A vacancy with 9 nuclei, in a field

An electron spin 1/2 has H = 400 Sᶻ + Σ A S·I (model values, MHz) with 3 × ¹⁴N (I = 1, A = 40), 3 × ¹⁴N (I = 1, A = 24) and 3 × ¹¹B (I = 3/2, A = 4). Bound the lowest energy E at M = Sᶻ + Σ Iᶻ = −4, 0 and 5.

Bounds are rounded outwards (lower ones down, upper ones up), and the pieces' minima and the coefficients in Hψ/ψ are rounded down. Gains and percentages come from the printed bounds.

A star of bonds has no sign problem, so by Perron–Frobenius each group's total spin K is maximal in the lowest state, K = (3, 3, 9/2). Give each a piece A S·K + βSᶻ − μm, with m = Sᶻ + Kᶻ. These sum to H − μM if Σβ = 400 + 2μ, and then E ≥ μM + the sum of their minima. Their lower Breit–Rabi levels are −A/4 − μm − ½√(A²(K+½)² + 2Aβm + β²), or AK/2 ± β/2 − μm in the stretched states m = ±(K+½). With μ = 0, β = (234, 141, 25) gives E ≥ −184.038 − 110.711 − 22.361 = −317.11 at every M.

Barta's bound is E ≥ min Hψ/ψ for any ψ > 0, with the off-diagonal elements made negative. View a group as 2K qubits with n up, and take ψ = Π zⁿ. To the diagonal energy, flip-flops add −Σ|A|z(2K − n)/2 with the electron up, and −Σ|A|n/(2z) with it down.

M = −4. The basis state Sᶻ = −1/2, Kᶻ = (3, −2, −9/2) gives E ≤ −(400 + 40×3 − 24×2 − 4×9/2)/2 = −227. With μ = −13 the minima are:
  A = 40, β = 183.7, at m = 3/2: −10 + 19.5 − ½√(140² + 22044 + 183.7²) ≥ −127.786
  A = 24, β = 182, at m = −3/2: −6 − 19.5 − ½√(84² − 13104 + 182²) ≥ −107.774
  A = 4, β = 8.3, at m = −5 (stretched): 9 − 4.15 − 65 ≥ −60.150
So E ≥ −127.786 − 107.774 − 60.150 + 52 = −243.71. With z = (2.6, 1.1, 0.094), Hψ/ψ is at least:
  electron up, Σn = 6: −297.892 + 72n₁ + 25.2n₂ + 2.188n₃, least at (0, 0, 6): −284.764
  electron down, Σn = 7: −95 − 27.693n₁ − 22.91n₂ − 23.277n₃, least at (6, 0, 1): −284.435
So E ≥ −284.764 by Barta. Diagonalizing 62 states certifies [−238.876, −238.875], with ⟨Kᶻ⟩ ≈ (2.14, −1.19, −4.49).

M = 0. The basis state Sᶻ = −1/2, Kᶻ = (3, 2, −9/2) gives E ≤ −(400 + 40×3 + 24×2 − 4×9/2)/2 = −275. With μ = −9.1 the minima are:
  A = 40, β = 186, at m = 5/2: −10 + 22.75 − ½√(140² + 37200 + 186²) ≥ −138.409
  A = 24, β = 181.8, at m = 3/2: −6 + 13.65 − ½√(84² + 13089.6 + 181.8²) ≥ −107.673
  A = 4, β = 14, at m = −5 (stretched): 9 − 7 − 45.5 ≥ −43.500
So E ≥ −138.409 − 107.673 − 43.500 = −289.582. With z = (2.6, 2.6, 1), Hψ/ψ is at least:
  electron up, Σn = 10: −422.2 + 72n₁ + 43.2n₂ + 4n₃, least at (0, 1, 9): −343
  electron down, Σn = 11: −95 − 27.693n₁ − 16.616n₂ − 4n₃, least at (6, 5, 0): −344.238
So E ≥ −344.238 by Barta. Diagonalizing 90 states certifies [−283.1865, −283.1864], with ⟨Kᶻ⟩ ≈ (2.85, 2.12, −4.49).

M = 5. The basis state Sᶻ = −1/2, Kᶻ = (3, 3, −1/2) gives E ≤ −(400 + 40×3 + 24×3 − 4×1/2)/2 = −295. With μ = −2 the minima are:
  A = 40, β = 207, at m = 5/2: −10 + 5 − ½√(140² + 41400 + 207²) ≥ −166.129
  A = 24, β = 124, at m = 5/2: −6 + 5 − ½√(84² + 14880 + 124²) ≥ −97.582
  A = 4, β = 65, at m = −1: −1 − 2 − ½√(20² − 520 + 65²) ≥ −35.036
So E ≥ −166.129 − 97.582 − 35.036 − 10 = −308.747. With z = (4.3, 7.8, 52), Hψ/ψ is at least:
  electron up, Σn = 15: −1918.6 + 106n₁ + 105.6n₂ + 106n₃, least at (6, 6, 3): −331
  electron down, Σn = 16: −95 − 24.652n₁ − 13.539n₂ − 2.039n₃, least at (6, 6, 4): −332.302
So E ≥ −332.302 by Barta. Diagonalizing 49 states certifies [−300.9068, −300.9067], with ⟨Kᶻ⟩ ≈ (2.99, 2.99, −0.49).

Each bound's distance from the upper end of E's enclosure, relative to that end's gain below the basis state. The last two bounds optimize a log ψ that is quadratic in the n's:
M | gain | pieces | Barta | quadratic, lower | quadratic, upper
−4 | 11.875 | 41% | 386% | −240.75 (16%) | −238.798 (0.65%)
0 | 8.1864 | 78% | 746% | −284.68 (18%) | −283.1819 (0.055%)
5 | 5.9067 | 133% | 532% | −302.57 (28%) | −300.9058 (0.015%)